A lower bound worked in full for HOB, (4e, 4o)

The model geometry is linear, with these bond lengths in Å: B–O 1.28; O–H 0.95. H is the Coulomb Hamiltonian of 4 electrons in the 4 natural orbitals of a ¹A₁ CASSCF/cc-pVDZ solution, with 5 inner orbitals (5 a₁) kept full.

Orbitals (C2v labels; outer means beyond the valence shells):
1 (b₁), 2 (b₂): O 2pπ
3 (b₁), 4 (b₂): partly outer O pπ

With E_pq = Σ_σ a†_pσ a_qσ, and leaving out the constant energy of the nuclei and inner orbitals, H = Σ h_pq E_pq + ½ Σ (pq|rs)(E_pq E_rs − δ_qr E_ps). The integrals below, rounded to whole millihartrees (mEh), define this finite model, whose lower bounds say nothing about the continuum. Those not related to them by permutation symmetry are zero.
h₁₁ = −2522, h₂₂ = −2522, h₃₃ = −1432, h₄₄ = −1432, h₁₃ = 539, h₂₄ = −539
(11|11) = 694, (22|22) = 694, (33|33) = 566, (44|44) = 566, (11|22) = 630, (11|33) = 602, (11|44) = 556, (22|33) = 556, (22|44) = 602, (33|44) = 521
(12|12) = 32, (13|13) = 161, (14|14) = 16, (23|23) = 16, (24|24) = 161, (34|34) = 23
(11|13) = −197, (11|24) = 174, (12|14) = 12, (12|23) = −12, (12|34) = −23, (13|22) = −174, (13|24) = −129, (13|33) = −152, (13|44) = −137, (14|23) = −16, (14|34) = −7, (22|24) = 197, (23|34) = 7, (24|33) = 137, (24|44) = 152

Enclose its lowest singlet energy E by a trial state and a certificate short enough to check.

Energy bounds are rounded outwards (lower ones down, upper ones up), and floors on eigenvalues and the certificate's constant are rounded down. Gaps come from the printed energies.

The determinant Φ with occupations |2200⟩ has E₀ = 2h₁₁ + 2h₂₂ + (11|11) + (22|22) + 4(11|22) − 2(12|12) = −6244. These orthogonal functions have its spin:
E₃₁E₄₂Φ, with squared norm 4 and coupling to Φ 4(13|24) − 2(14|23) = −484
E₃₁²Φ/2, with coupling to Φ (13|13) = 161, lies −2h₁₁ + 2h₃₃ − (11|11) + (33|33) − 4(11|22) + 4(22|33) + 2(12|12) − 2(23|23) = 1788 above it
E₄₂²Φ/2, with coupling to Φ (24|24) = 161
On Φ and these, H − E₀ has the lower triangle [0; −484, 8326; 161, −470, 1788; 161, −470, 0, 1788]. The coefficients 1, 0.05, −0.08, −0.08 give E ≤ −6244 − 48.6986/1.0228 ≤ −6291.61. Full CI, which is numerically exact, gives E ≤ −6293.460, so the correlation energy E₀ − E is 49.460 mEh.

On 4 electrons, H is a sum over pairs of K = (h + h′)/3 + v, where h and h′ act on the pair's two electrons and v is their repulsion. A singlet has on average 3 singlet and 3 triplet pairs. Each costs at least K's lowest eigenvalue for its spin (the D condition). The normalized pair 11 has 2×(−2522)/3 + 694 = −987.3, and 12 has (−2522 − 2522)/3 + 630 ± 32. Here are K's blocks, as rounded lower triangles, each with a floor on its eigenvalues that was proved by exact elimination.
Singlet 11, 13, 22, 24, 33, 44: [−987.3; −24.5, −555.0; 32.0, −17.0, −987.3; 17.0, −39.0, 24.5, −555.0; 161.0, 39.1, 16.0, 9.9, −388.7; 16.0, −9.9, 161.0, −39.1, 23.0, −388.7] ≥ −1052.9
Singlet 12, 14, 23, 34: [−1019.3; 6.3, −746.0; −6.3, −152.0, −746.0; −145.0, 35.7, −35.7, −410.7] ≥ −1053.0
Triplet 12, 14, 23, 34: [−1083.3; −17.7, −778.0; −17.7, 106.0, −778.0; −113.0, 49.7, 49.7, −456.7] ≥ −1103.5
Triplet 13, 24: [−877.0; −7.0, −877.0] ≥ −884.0
So E ≥ −3×1053.0 − 3×1103.5 = −6469.5, a gap of 356% of the correlation energy.

Holes give the Q condition. The full shell has the Fock elements F₁₁ = −2522 + 694 + 2×630 − 32 + 2×602 − 161 + 2×556 − 16 = 1539, F₂₂ = −2522 + 694 + 2×630 − 32 + 2×556 − 16 + 2×602 − 161 = 1539, F₃₃ = −1432 + 566 + 2×602 − 161 + 2×556 − 16 + 2×521 − 23 = 2292, F₄₄ = −1432 + 566 + 2×556 − 16 + 2×602 − 161 + 2×521 − 23 = 2292, F₁₃ = −413 and F₂₄ = 413, and the energy tr(h + F) = −246. Its 4 holes have −F for h and the same repulsion, and form 3 singlet and 3 triplet pairs.
Singlet 11, 13, 22, 24, 33, 44: [−332.0; −83.9, −514.0; 32.0, −17.0, −332.0; 17.0, −39.0, 83.9, −514.0; 161.0, −20.3, 16.0, 9.9, −962.0; 16.0, −9.9, 161.0, 20.3, 23.0, −962.0] ≥ −1017.3
Singlet 12, 14, 23, 34: [−364.0; 48.3, −705.0; −48.3, −152.0, −705.0; −145.0, −6.3, 6.3, −984.0] ≥ −1016.4
Triplet 12, 14, 23, 34: [−428.0; 24.3, −737.0; 24.3, 106.0, −737.0; −113.0, 7.7, 7.7, −1030.0] ≥ −1051.2
Triplet 13, 24: [−836.0; −7.0, −836.0] ≥ −843.0
So E ≥ −246 − 3×1017.3 − 3×1051.2 = −6451.5, a gap of 320%.

Subtracting squares first does better. Let γ_pq = ⟨E_pq⟩ and Γ_pq,rs = Σ_στ ⟨a†_pσ a†_qτ a_sτ a_rσ⟩ = Γ_qp,sr = Γ_rs,pq in a real state, so that ⟨H⟩ = Σ h_pq γ_pq + ½ Σ (pr|qs) Γ_pq,rs. ‖B‖² is ⟨B†B⟩ summed over any spin components, P†_pq = a†_p↑a†_q↓ + a†_q↑a†_p↓ (one term if p = q), and σ_pq = a†_p σ a_q with Pauli's matrices.
s₁ = ‖E₁₃ − 0.87E₂₄ − 0.18E₄₂ + 0.17E₃₁‖² = 0.0289γ₁₁ + 0.0324γ₂₂ + γ₃₃ + 0.7569γ₄₄ + 1.0289Γ₁₃,₃₁ + 0.7893Γ₂₄,₄₂ + 0.34Γ₁₁,₃₃ − 0.6558Γ₁₂,₃₄ − 1.8012Γ₁₄,₃₂ + 0.3132Γ₂₂,₄₄
s₂ = ‖P†₂₂ + 0.39P†₁₁ + 0.1P†₄₄ + 0.06P†₃₃‖² = 1.1657 − 0.1521γ₁₁ − γ₂₂ − 0.0036γ₃₃ − 0.01γ₄₄ + 0.07605Γ₁₁,₁₁ + 0.5Γ₂₂,₂₂ + 0.0018Γ₃₃,₃₃ + 0.005Γ₄₄,₄₄ + 0.39Γ₁₁,₂₂ + 0.0234Γ₁₁,₃₃ + 0.039Γ₁₁,₄₄ + 0.06Γ₂₂,₃₃ + 0.1Γ₂₂,₄₄ + 0.006Γ₃₃,₄₄
s₃ = ‖σ₂₄ − 0.44σ₂₂ − 0.09σ₄₂‖² = 0.6051γ₂₂ + 3γ₄₄ − 2.64γ₂₄ − 0.5808Γ₂₂,₂₂ − 2.0162Γ₂₄,₂₄ − 1.0081Γ₂₄,₄₂ + 2.4024Γ₂₂,₂₄ + 0.54Γ₂₂,₄₄
s₄ = ‖P†₁₁ − 0.21P†₁₃ + 0.09P†₃₃‖² = 1.0963 − 1.0441γ₁₁ − 0.0522γ₃₃ + 0.4578γ₁₃ + 0.5Γ₁₁,₁₁ + 0.0441Γ₁₃,₁₃ + 0.0441Γ₁₃,₃₁ + 0.00405Γ₃₃,₃₃ − 0.42Γ₁₁,₁₃ + 0.09Γ₁₁,₃₃ − 0.0378Γ₁₃,₃₃
s₅ = ‖P†₁₂ + 0.85P†₁₄ − 0.1P†₃₄ + 0.08P†₂₃‖² = 3.4778 − 1.7225γ₁₁ − 1.0064γ₂₂ − 0.0164γ₃₃ − 0.7325γ₄₄ + 0.01γ₁₃ − 1.684γ₂₄ + Γ₁₂,₁₂ + Γ₁₂,₂₁ + 0.7225Γ₁₄,₁₄ + 0.7225Γ₁₄,₄₁ + 0.0064Γ₂₃,₂₃ + 0.0064Γ₂₃,₃₂ + 0.01Γ₃₄,₃₄ + 0.01Γ₃₄,₄₃ + 1.7Γ₁₂,₁₄ + 0.16Γ₁₂,₂₃ + 0.16Γ₁₂,₃₂ − 0.2Γ₁₂,₃₄ + 1.7Γ₁₂,₄₁ − 0.2Γ₁₂,₄₃ + 0.136Γ₁₄,₂₃ + 0.136Γ₁₄,₃₂ − 0.17Γ₁₄,₃₄ − 0.17Γ₁₄,₄₃ − 0.016Γ₂₃,₃₄ − 0.016Γ₂₃,₄₃
s₆ = ‖E₁₂ − 0.91E₃₄ − 0.29E₂₃‖² = γ₂₂ + 0.0841γ₃₃ + 0.8281γ₄₄ + Γ₁₂,₂₁ + 0.0841Γ₂₃,₃₂ + 0.8281Γ₃₄,₄₃ − 0.58Γ₁₃,₂₂ − 1.82Γ₁₄,₂₃ + 0.5278Γ₂₄,₃₃
s₇ = ‖P†₁₁ − 0.39P†₂₂ + 0.08P†₃₃ − 0.01P†₄₄‖² = 1.1586 − γ₁₁ − 0.1521γ₂₂ − 0.0064γ₃₃ − 0.0001γ₄₄ + 0.5Γ₁₁,₁₁ + 0.07605Γ₂₂,₂₂ + 0.0032Γ₃₃,₃₃ + 0.00005Γ₄₄,₄₄ − 0.39Γ₁₁,₂₂ + 0.08Γ₁₁,₃₃ − 0.01Γ₁₁,₄₄ − 0.0312Γ₂₂,₃₃ + 0.0039Γ₂₂,₄₄ − 0.0008Γ₃₃,₄₄
s₈ = ‖P†₁₄ − 0.9P†₁₂ + 0.71P†₂₃ + 0.09P†₃₄‖² = 4.6444 − 1.81γ₁₁ − 1.3141γ₂₂ − 0.5122γ₃₃ − 1.0081γ₄₄ + 1.098γ₁₃ + 1.6722γ₂₄ + 0.81Γ₁₂,₁₂ + 0.81Γ₁₂,₂₁ + Γ₁₄,₁₄ + Γ₁₄,₄₁ + 0.5041Γ₂₃,₂₃ + 0.5041Γ₂₃,₃₂ + 0.0081Γ₃₄,₃₄ + 0.0081Γ₃₄,₄₃ − 1.8Γ₁₂,₁₄ − 1.278Γ₁₂,₂₃ − 1.278Γ₁₂,₃₂ − 0.162Γ₁₂,₃₄ − 1.8Γ₁₂,₄₁ − 0.162Γ₁₂,₄₃ + 1.42Γ₁₄,₂₃ + 1.42Γ₁₄,₃₂ + 0.18Γ₁₄,₃₄ + 0.18Γ₁₄,₄₃ + 0.1278Γ₂₃,₃₄ + 0.1278Γ₂₃,₄₃
s₉ = ‖E₂₄ + 0.87E₁₃ − 0.03E₃₁‖² = 0.0009γ₁₁ + 0.7569γ₃₃ + γ₄₄ + 0.7578Γ₁₃,₃₁ + Γ₂₄,₄₂ − 0.0522Γ₁₁,₃₃ − 0.06Γ₁₂,₃₄ + 1.74Γ₁₄,₃₂
s₁₀ = ‖E₂₃ − 0.35E₃₄ − 0.03E₁₂‖² = 0.0009γ₂₂ + γ₃₃ + 0.1225γ₄₄ + 0.0009Γ₁₂,₂₁ + Γ₂₃,₃₂ + 0.1225Γ₃₄,₄₃ − 0.06Γ₁₃,₂₂ + 0.021Γ₁₄,₂₃ − 0.7Γ₂₄,₃₃

In ⟨H⟩ − 316s₁ − 143s₂ − 27.7s₃ − 153s₄ − 40s₅ − 29.8s₆ − 66s₇ − 25s₈ − 74.2s₉ − 95.1s₁₀, these coefficients change:
constant: −1.1657×143 − 1.0963×153 − 3.4778×40 − 1.1586×66 − 4.6444×25 ≥ −666.12
γ₁₁: −2522 − 0.0289×316 + 0.1521×143 + 1.0441×153 + 1.7225×40 + 66 + 1.81×25 − 0.0009×74.2 ≈ −2169.55
γ₂₂: −2522 − 0.0324×316 + 143 − 0.6051×27.7 + 1.0064×40 − 29.8 + 0.1521×66 + 1.3141×25 − 0.0009×95.1 ≈ −2352.74
γ₃₃: −1432 − 316 + 0.0036×143 + 0.0522×153 + 0.0164×40 − 0.0841×29.8 + 0.0064×66 + 0.5122×25 − 0.7569×74.2 − 95.1 ≈ −1879.38
γ₄₄: −1432 − 0.7569×316 + 0.01×143 − 3×27.7 + 0.7325×40 − 0.8281×29.8 + 0.0001×66 + 1.0081×25 − 74.2 − 0.1225×95.1 ≈ −1808.87
γ₁₃: 1078 − 0.4578×153 − 0.01×40 − 1.098×25 ≈ 980.11
γ₂₄: −1078 + 2.64×27.7 + 1.684×40 − 1.6722×25 ≈ −979.32
Γ₁₁,₁₁: 347 − 0.07605×143 − 0.5×153 − 0.5×66 ≈ 226.62
Γ₁₂,₁₂: 630 − 40 − 0.81×25 = 569.75
Γ₁₂,₂₁: 32 − 40 − 29.8 − 0.81×25 − 0.0009×95.1 ≈ −58.14
Γ₁₃,₁₃: 602 − 0.0441×153 ≈ 595.25
Γ₁₃,₃₁: 161 − 1.0289×316 − 0.0441×153 − 0.7578×74.2 ≈ −227.11
Γ₁₄,₁₄: 556 − 0.7225×40 − 25 = 502.1
Γ₁₄,₄₁: 16 − 0.7225×40 − 25 = −37.9
Γ₂₂,₂₂: 347 − 0.5×143 + 0.5808×27.7 − 0.07605×66 ≈ 286.57
Γ₂₃,₂₃: 556 − 0.0064×40 − 0.5041×25 ≈ 543.14
Γ₂₃,₃₂: 16 − 0.0064×40 − 0.0841×29.8 − 0.5041×25 − 95.1 ≈ −94.46
Γ₂₄,₂₄: 602 + 2.0162×27.7 ≈ 657.85
Γ₂₄,₄₂: 161 − 0.7893×316 + 1.0081×27.7 − 74.2 ≈ −134.69
Γ₃₃,₃₃: 283 − 0.0018×143 − 0.00405×153 − 0.0032×66 ≈ 281.91
Γ₃₄,₃₄: 521 − 0.01×40 − 0.0081×25 ≈ 520.4
Γ₃₄,₄₃: 23 − 0.01×40 − 0.8281×29.8 − 0.0081×25 − 0.1225×95.1 ≈ −13.93
Γ₄₄,₄₄: 283 − 0.005×143 − 0.00005×66 ≈ 282.28
Γ₁₁,₁₃: −394 + 0.42×153 = −329.74
Γ₁₁,₂₂: 32 − 0.39×143 + 0.39×66 = 1.97
Γ₁₁,₃₃: 161 − 0.34×316 − 0.0234×143 − 0.09×153 − 0.08×66 + 0.0522×74.2 ≈ 35.04
Γ₁₁,₄₄: 16 − 0.039×143 + 0.01×66 ≈ 11.08
Γ₁₂,₁₄: 348 − 1.7×40 + 1.8×25 = 325
Γ₁₂,₂₃: −24 − 0.16×40 + 1.278×25 = 1.55
Γ₁₂,₃₂: −348 − 0.16×40 + 1.278×25 = −322.45
Γ₁₂,₃₄: −258 + 0.6558×316 + 0.2×40 + 0.162×25 + 0.06×74.2 ≈ −34.27
Γ₁₂,₄₁: 24 − 1.7×40 + 1.8×25 = 1
Γ₁₂,₄₃: −32 + 0.2×40 + 0.162×25 = −19.95
Γ₁₃,₂₂: −24 + 0.58×29.8 + 0.06×95.1 = −1.01
Γ₁₃,₃₃: −304 + 0.0378×153 ≈ −298.22
Γ₁₄,₂₃: −46 − 0.136×40 + 1.82×29.8 − 1.42×25 − 0.021×95.1 ≈ −34.7
Γ₁₄,₃₂: −258 + 1.8012×316 − 0.136×40 − 1.42×25 − 1.74×74.2 ≈ 141.13
Γ₁₄,₃₄: −274 + 0.17×40 − 0.18×25 = −271.7
Γ₁₄,₄₃: −14 + 0.17×40 − 0.18×25 = −11.7
Γ₂₂,₂₄: 394 − 2.4024×27.7 ≈ 327.45
Γ₂₂,₃₃: 16 − 0.06×143 + 0.0312×66 ≈ 9.48
Γ₂₂,₄₄: 161 − 0.3132×316 − 0.1×143 − 0.54×27.7 − 0.0039×66 ≈ 32.51
Γ₂₃,₃₄: 14 + 0.016×40 − 0.1278×25 ≈ 11.45
Γ₂₃,₄₃: 274 + 0.016×40 − 0.1278×25 ≈ 271.45
Γ₂₄,₃₃: 14 − 0.5278×29.8 + 0.7×95.1 ≈ 64.84
Γ₃₃,₄₄: 23 − 0.006×143 + 0.0008×66 ≈ 22.19
Sharing each, unrounded, among its equal moments gives new integrals, and a new K.
Singlet 11, 13, 22, 24, 33, 44: [−993.12; −2.15, −981.50; 1.97, −0.71, −995.35; 16.97, −39.00, 0.72, −864.05; 35.04, 20.14, 9.48, 45.85, −689.10; 11.08, −9.90, 32.51, −15.87, 22.19, −641.35] ≥ −998.53
Singlet 12, 14, 23, 34: [−995.82; −0.22, −861.94; 2.90, 53.22, −962.03; −27.11, 21.65, −21.77, −722.95] ≥ −998.52
Triplet 12, 14, 23, 34: [−879.54; −1.22, −786.14; −1.35, −87.92, −773.10; −7.16, 33.35, 33.22, −695.09] ≥ −879.83
Triplet 13, 24: [−527.28; −7.00, −594.66] ≥ −595.38
So E ≥ −666.12 − 3×998.53 − 3×879.83 = −6301.20, a gap of 16%, and with the short trial state −6301.20 ≤ E ≤ −6291.61.

What each square buys, with the weights optimized afresh each time:
square | E ≥ with those up to it | E ≥ with all but it
s₁ | −6386.4 | −6420.3
s₂ | −6367.1 | −6369.4
s₃ | −6336.6 | −6314.2
s₄ | −6336.5 | −6319.6
s₅ | −6322.1 | −6320.9
s₆ | −6315.4 | −6307.6
s₇ | −6308.6 | −6315.3
s₈ | −6306.9 | −6307.1
s₉ | −6303.6 | −6303.7
s₁₀ | −6301.1 | −6303.6

A semidefinite program over all squares of aa, a†a† and a†a (DQG) certifies −6294.125 (a gap of 1.3%, in 0.03 s). Adding T1 and T2′, the sums of two squares of cubic operators whose three-electron terms cancel, gives −6293.607 (a gap of 0.30%, in 0.08 s).